Necessary and sufficient conditions for the finite-range well (1 − r²)²/√r to bind

In the continuum in three dimensions, H = −∇² − g v(r) (ħ = 1, mass ½), with v(r) = (1 − r²)²/√r for r < 1 and v = 0 beyond. For angular momenta ℓ = 0, 1, 2, 4, 6, 7 and 10, bound the coupling at which the first bound state appears.

Bounds and their coefficients are rounded outwards (lower bounds down, sufficient couplings up). The table of lower bounds and the errors come from the printed numbers.

With t = ln r and λ = ℓ + ½, a sector binds exactly when some w(t), which stands for √r times the radial function, has ∫(w′² + λ²w²) dt < g∫q w² dt, where q = r²v. Hölder's inequality and the sharp Sobolev inequality on the line then require g^p I(p) ≥ C(2λ)^(2p−1), with I(p) = ∫q^p dt and C = p^p Γ(p)²/((p − 1)^(p−1) Γ(2p)) (Glaser–Martin–Grosse–Thirring). p = 1 is Bargmann's condition.

I(1) = ∫₀¹ [√r − 2r^(5/2) + r^(9/2)] dr = 2/3 − 4/7 + 2/11 = 64/231 ≈ 0.277056, so g ≥ 231λ/32
I(5/4) ≈ 0.161993, so g ≥ 11.060λ^(6/5)
I(3/2) ≈ 0.0973500, so g ≥ 12.067λ^(4/3)
I(2) = ∫₀¹ [r² − 4r⁴ + 6r⁶ − 4r⁸ + r¹⁰] dr = 1/3 − 4/5 + 6/7 − 4/9 + 1/11 = 128/3465 ≈ 0.0369408, so g ≥ 12.015λ^(3/2)
I(3) = ∫₀¹ [r^(7/2) − 6r^(11/2) + 15r^(15/2) − 20r^(19/2) + 15r^(23/2) − 6r^(27/2) + r^(31/2)] dr = 2/9 − 12/13 + 30/17 − 40/21 + 6/5 − 12/29 + 2/33 = 131072/22207185 ≈ 0.00590223, so g ≥ 10.684λ^(5/3)
I(4) = ∫₀¹ [r⁵ − 8r⁷ + 28r⁹ − 56r¹¹ + 70r¹³ − 56r¹⁵ + 28r¹⁷ − 8r¹⁹ + r²¹] dr = 1/6 − 1 + 14/5 − 14/3 + 5 − 7/2 + 14/9 − 2/5 + 1/22 = 1/990 ≈ 0.00101010, so g ≥ 9.6249λ^(7/4)
I(6) = ∫₀¹ [r⁸ − 12r¹⁰ + 66r¹² − 220r¹⁴ + 495r¹⁶ − 792r¹⁸ + 924r²⁰ − 792r²² + 495r²⁴ − 220r²⁶ + 66r²⁸ − 12r³⁰ + r³²] dr = 1/9 − 12/11 + 66/13 − 44/3 + 495/17 − 792/19 + 44 − 792/23 + 99/5 − 220/27 + 66/29 − 12/31 + 1/33 ≈ 0.0000325312, so g ≥ 8.3505λ^(11/6)
p → ∞ is Hardy's bound. q peaks at r ≈ 0.522, where dq/dr = √r (3/2 − 7r² + 11r⁴/2) vanishes, and q ≤ 0.19962 gives g ≥ 5.0095λ².

The resulting lower bounds on g are:
ℓ | p = 1 | 5/4 | 3/2 | 2 | 3 | 4 | 6 | ∞
0 | 3.60 | 4.81 | 4.78 | 4.24 | 3.36 | 2.86 | 2.34 | 1.25
1 | 10.8 | 17.9 | 20.7 | 22.07 | 21.0 | 19.5 | 17.5 | 11.2
2 | 18.0 | 33.2 | 40.9 | 47.4 | 49.20 | 47.8 | 44.7 | 31.3
4 | 32.4 | 67.2 | 89.6 | 114 | 131.0 | 133.8 | 131.6 | 101
6 | 46.9 | 104 | 146 | 199 | 241 | 254.6 | 258.2 | 211
7 | 54.1 | 124 | 177 | 246 | 307 | 327 | 335.7 | 281
10 | 75.7 | 185 | 277 | 408 | 537 | 589 | 622.1 | 552

As v never rises, the s wave also needs √g ∫√v dr ≥ π/2 (Calogero–Cohn), and ∫√v dr ≈ 0.969697 gives g ≥ 2.62. Martin's s-wave condition is g² ∫v dr ∫r²v dr ≥ 1. Here ∫v dr = 2 − 4/5 + 2/9 = 64/45 ≈ 1.42222 and ∫r²v dr = 2/5 − 4/9 + 2/13 = 64/585 ≈ 0.109402, so g ≥ 2.53.

Any trial w gives a sufficient coupling, the left side's integral over the right's. Calogero's has a kink at r = R, and the Sobolev optimizers are smooth.
ℓ = 0: √min(r/R, R/r) with R = 0.42 gives 1/0.17832, or 5.61. √sech(ln(r/0.38)) gives (3π/8)/0.235042, or 5.013.
ℓ = 1: min(r/R, R/r)^(3/2) with R = 0.46 gives 3/0.10183, or 29.5. sech(3 ln(r/0.43)/2) gives 4/0.176317, or 22.69.
ℓ = 2: min(r/R, R/r)^(5/2) with R = 0.49 gives 5/0.070010, or 71.5. sech²(5 ln(r/0.44)/4) gives 8/0.158333, or 50.53.
ℓ = 4: min(r/R, R/r)^(9/2) with R = 0.51 gives 9/0.042254, or 213. sech³(3 ln(r/0.47)/2) gives (576/35)/0.121426, or 135.54.
ℓ = 6: min(r/R, R/r)^(13/2) with R = 0.51 gives 13/0.029978, or 434. sech⁵(13 ln(r/0.48)/10) gives (6656/231)/0.110418, or 261.0.
ℓ = 7: min(r/R, R/r)^(15/2) with R = 0.51 gives 15/0.026131, or 575. sech⁵(3 ln(r/0.49)/2) gives (2560/77)/0.0983714, or 337.98.
ℓ = 10: min(r/R, R/r)^(21/2) with R = 0.52 gives 21/0.018834, or 1116. sech⁸(21 ln(r/0.49)/16) gives (688128/12155)/0.0897369, or 630.9.

A validated node count gives the true thresholds, and relative errors are measured from the middle of its interval. The table has them for the better upper bound and for the best finite p above. Its last columns share out the latter's loss, unless that is negligible, between the two inequalities, in the true state (uncertified).
ℓ | between | upper bound's error | p | its error | Hölder's share | Sobolev's
0 | 4.9641 and 4.9642 | 0.98% | 5/4 | 3.1% | 78% | 22%
1 | 22.569 and 22.570 | 0.53% | 2 | 2.2% | 82% | 18%
2 | 50.134 and 50.135 | 0.79% | 3 | 1.9% | 74% | 26%
4 | 135.059 and 135.060 | 0.36% | 4 | 0.93% | 74% | 26%
6 | 259.85 and 259.86 | 0.44% | 6 | 0.64% | 64% | 36%
7 | 337.237 and 337.238 | 0.22% | 6 | 0.46% | 70% | 30%
10 | 629.43 and 629.44 | 0.23% | 6 | 1.2% | 61% | 39%